Building Bazley's bound for ¹A′ and ³A′ in LiH₂³⁺ (isosceles triangle with apex angle 90°, R = 1.25 bohr)

Two electrons move in the continuum around fixed nuclei: Li and H(2) are each a distance R from H(1), at an angle of 90°, where R = 1.25. In atomic units Ĥ = h₁ + h₂ + 1/r₁₂, with h = −∇²/2 − 3/r_Li − 1/r_H(1) − 1/r_H(2). Energies omit the nuclear repulsion, 1/1.25 + 3/1.25 + 3/1.768 ≈ 4.897. The point group is Cs, with Li at (0.56, 0, 0), H(1) at (−0.56, −0.56, 0) and H(2) at (−1.12, 0.56, 0). In each of the sectors ¹A′ (totally symmetric) and ³A′, the levels are E₀ ≤ E₁ ≤ …, with each multiplet counted once. Which configurations carry the lower bound on E₀?

Bounds are rounded outwards (lower ones down, upper ones up). Gaps and percentages come from the printed numbers.

The states of h below −0.95 are counted by the eigenvalues above 1 of its Birman–Schwinger kernel. Expanding that in 1518 Sturmians, with a bound on the rest, shows that eigenvalue number 15 is at most 0.96, so there are only 14: 10×a′ + 4×a″. Gaussian orbitals |i⟩ approximate those, and 10×a′ + 4×a″ more, marked °, allow for correlation. Bounds on their residuals prove h ≥ Σ eᵢ|i⟩⟨i| − 0.95(1 − P), where P projects on all 28. These are the main ones used below, with their radius about the centre of charge, their mean inverse distance from each kind of centre (which shows where they sit) and their e:

orbital | √⟨r²⟩ | ⟨1/r_Li⟩ | ⟨1/r_H(1)⟩ | ⟨1/r_H(2)⟩ | e
1a′ | 0.772 | 2.97 | 0.84 | 0.58 | −5.894
2a′ | 1.22 | 0.92 | 1.33 | 1.07 | −3.145
3a′ | 1.47 | 0.81 | 0.86 | 0.78 | −2.424
4a′ | 2.0 | 0.83 | 0.51 | 0.41 | −1.961
5a′ | 2.0 | 0.68 | 0.62 | 0.85 | −1.629
7a′ | 2.8 | 0.47 | 0.52 | 0.47 | −1.341
10a′ | 4.0 | 0.41 | 0.30 | 0.26 | −1.000
11a′° | 2.4 | 0.67 | 0.73 | 0.80 | −0.793
13a′° | 2.1 | 0.80 | 1.06 | 0.78 | −0.474
18a′° | 2.2 | 1.67 | 0.69 | 0.52 | −0.016
19a′° | 1.2 | 2.10 | 1.11 | 1.08 | 1.172

Without repulsion a configuration has its bare energy, the sum of its e. A state with an electron outside P is only known to lie above −5.894 − 0.95 = −6.844, a ceiling on every bound from these orbitals. Bazley's projection restores part of the repulsion: by Cauchy–Schwarz, 1/r₁₂ is at least the operator that is (Q r₁₂ Q)⁻¹ on a set Q of configurations and 0 elsewhere, so that replacement lowers every level. A bound is set either by an eigenvalue of the matrix inside Q or by something left outside. Q starts from the lowest configuration. Each later step adds the lowest one outside if that holds the bound down, and otherwise the one that gains most at that step. The first few give a certificate: with their bare energies D on a diagonal and a rounded matrix M ≥ Q r₁₂ Q, completing squares in D + M⁻¹ − x leaves as many negative ones as there are eigenvalues below x. That is done with the exact M⁻¹ and shown rounded, without terms under 0.0005, and rounding M and x can leave it a little below the table's row for the same configurations. The conclusions use each table's last row, and not these short certificates.

¹A′ has 20·21/2 (a′⊗a′) + 8·9/2 (a″⊗a″) = 246 configurations. From above, 256 correlated Gaussians give −10.0918, which leaves 1.6962 to recover from bare (1a′)².

added to Q | its bare energy | bound set by | E₀ ≥ | recovered
(1a′)² | −5.894 − 5.894 = −11.788 | Q's matrix | −10.435 | 79.8%
1a′ 4a′ | −5.894 − 1.961 = −7.855 | Q's matrix | −10.409 | 81.3%
1a′ 2a′ | −5.894 − 3.145 = −9.039 | Q's matrix | −10.387 | 82.6%
1a′ 18a′° | −5.894 − 0.016 = −5.910 | Q's matrix | −10.368 | 83.7%
1a′ 10a′ | −5.894 − 1.000 = −6.894 | Q's matrix | −10.350 | 84.8%
1a′ 19a′° | −5.894 + 1.172 = −4.722 | Q's matrix | −10.337 | 85.5%
1a′ 5a′ | −5.894 − 1.629 = −7.523 | Q's matrix | −10.330 | 86.0%
all 246 |  | Q's matrix | −10.211 | 93.0%

For the first three, with x = −10.39:

rows of M | rows of M⁻¹, to four decimals | diagonal of D + M⁻¹ − x
0.740  −0.174  −0.169 | 1.4160  0.1285  0.1509 | 0.0180
−0.174  1.743  0.149 | 0.1285  0.5904  −0.0454 | 3.1254
−0.169  0.149  1.459 | 0.1509  −0.0454  0.7075 | 2.0585

The quadratic form is about 3.125(v₂ + 0.041v₁ − 0.015v₃)² + 2.058(v₃ + 0.074v₁)² + 0.0014v₁². Outside Q nothing is below 1a′ 3a′ at −8.318, so E₀ ≥ −10.39, against the table's −10.387.

³A′ has 20·19/2 (a′⊗a′) + 8·7/2 (a″⊗a″) = 218 configurations. From above, 256 correlated Gaussians give −8.3366, which leaves 0.7024 to recover from bare 1a′ 2a′.

added to Q | its bare energy | bound set by | E₀ ≥ | recovered
1a′ 2a′ | −5.894 − 3.145 = −9.039 | Q's matrix | −8.406 | 90.1%
1a′ 5a′ | −5.894 − 1.629 = −7.523 | Q's matrix | −8.398 | 91.3%
2a′ 4a′ | −3.145 − 1.961 = −5.106 | Q's matrix | −8.393 | 92.0%
1a′ 7a′ | −5.894 − 1.341 = −7.235 | Q's matrix | −8.388 | 92.7%
2a′ 18a′° | −3.145 − 0.016 = −3.161 | Q's matrix | −8.385 | 93.1%
1a′ 11a′° | −5.894 − 0.793 = −6.687 | Q's matrix | −8.381 | 93.7%
1a′ 13a′° | −5.894 − 0.474 = −6.368 | Q's matrix | −8.378 | 94.1%
all 218 |  | Q's matrix | −8.347 | 98.5%

For the first three, with x = −8.394:

rows of M | rows of M⁻¹, to four decimals | diagonal of D + M⁻¹ − x
1.580  −0.263  −0.184 | 0.6518  0.0803  0.0475 | 0.0068
−0.263  2.119  0.027 | 0.0803  0.4819  0.0007 | 1.3529
−0.184  0.027  2.477 | 0.0475  0.0007  0.4072 | 3.6952

The quadratic form is about 3.695(v₃ + 0.013v₁)² + 1.353(v₂ + 0.059v₁)² + 0.0014v₁². Outside Q nothing is below 1a′ 3a′ at −8.318, so E₀ ≥ −8.394, against the table's −8.393.

Taking out of the full Q every configuration with an orbital of one symmetry lowers the bounds by:

orbitals | ¹A′ | ³A′
a′ | 1.577 (to bare (1a′)²) | 0.692 (to bare 1a′ 2a′)
a″ | 0.022 | 0.003

The full bounds took 11 s. In the vector that attains each (uncertified), the slack comes from the projected repulsion and from replacing h by e. Those two parts reach from the unrounded bound up to that vector's own true energy, and so need not add up to the gap to the Gaussians' upper bound. That gap is also given relative to the ionization energy (the ion's ground energy, from a separate trial function, less this level's upper bound: −5.891 + 10.091 = 4.200 for ¹A′, −5.891 + 8.336 = 2.445 for ³A′).

sector | leading weights | true − projected repulsion | ⟨h₁ + h₂⟩ − bare | gap
¹A′ | (1a′)² 0.975, 1a′ 2a′ 0.012, 1a′ 4a′ 0.0053 | 1.6001 − 1.4798 = 0.1203 | 0.0141 | 0.1192 (2.8%)
³A′ | 1a′ 2a′ 0.984, 1a′ 5a′ 0.0055 | 0.6707 − 0.6653 = 0.0054 | 0.0065 | 0.0104 (0.43%)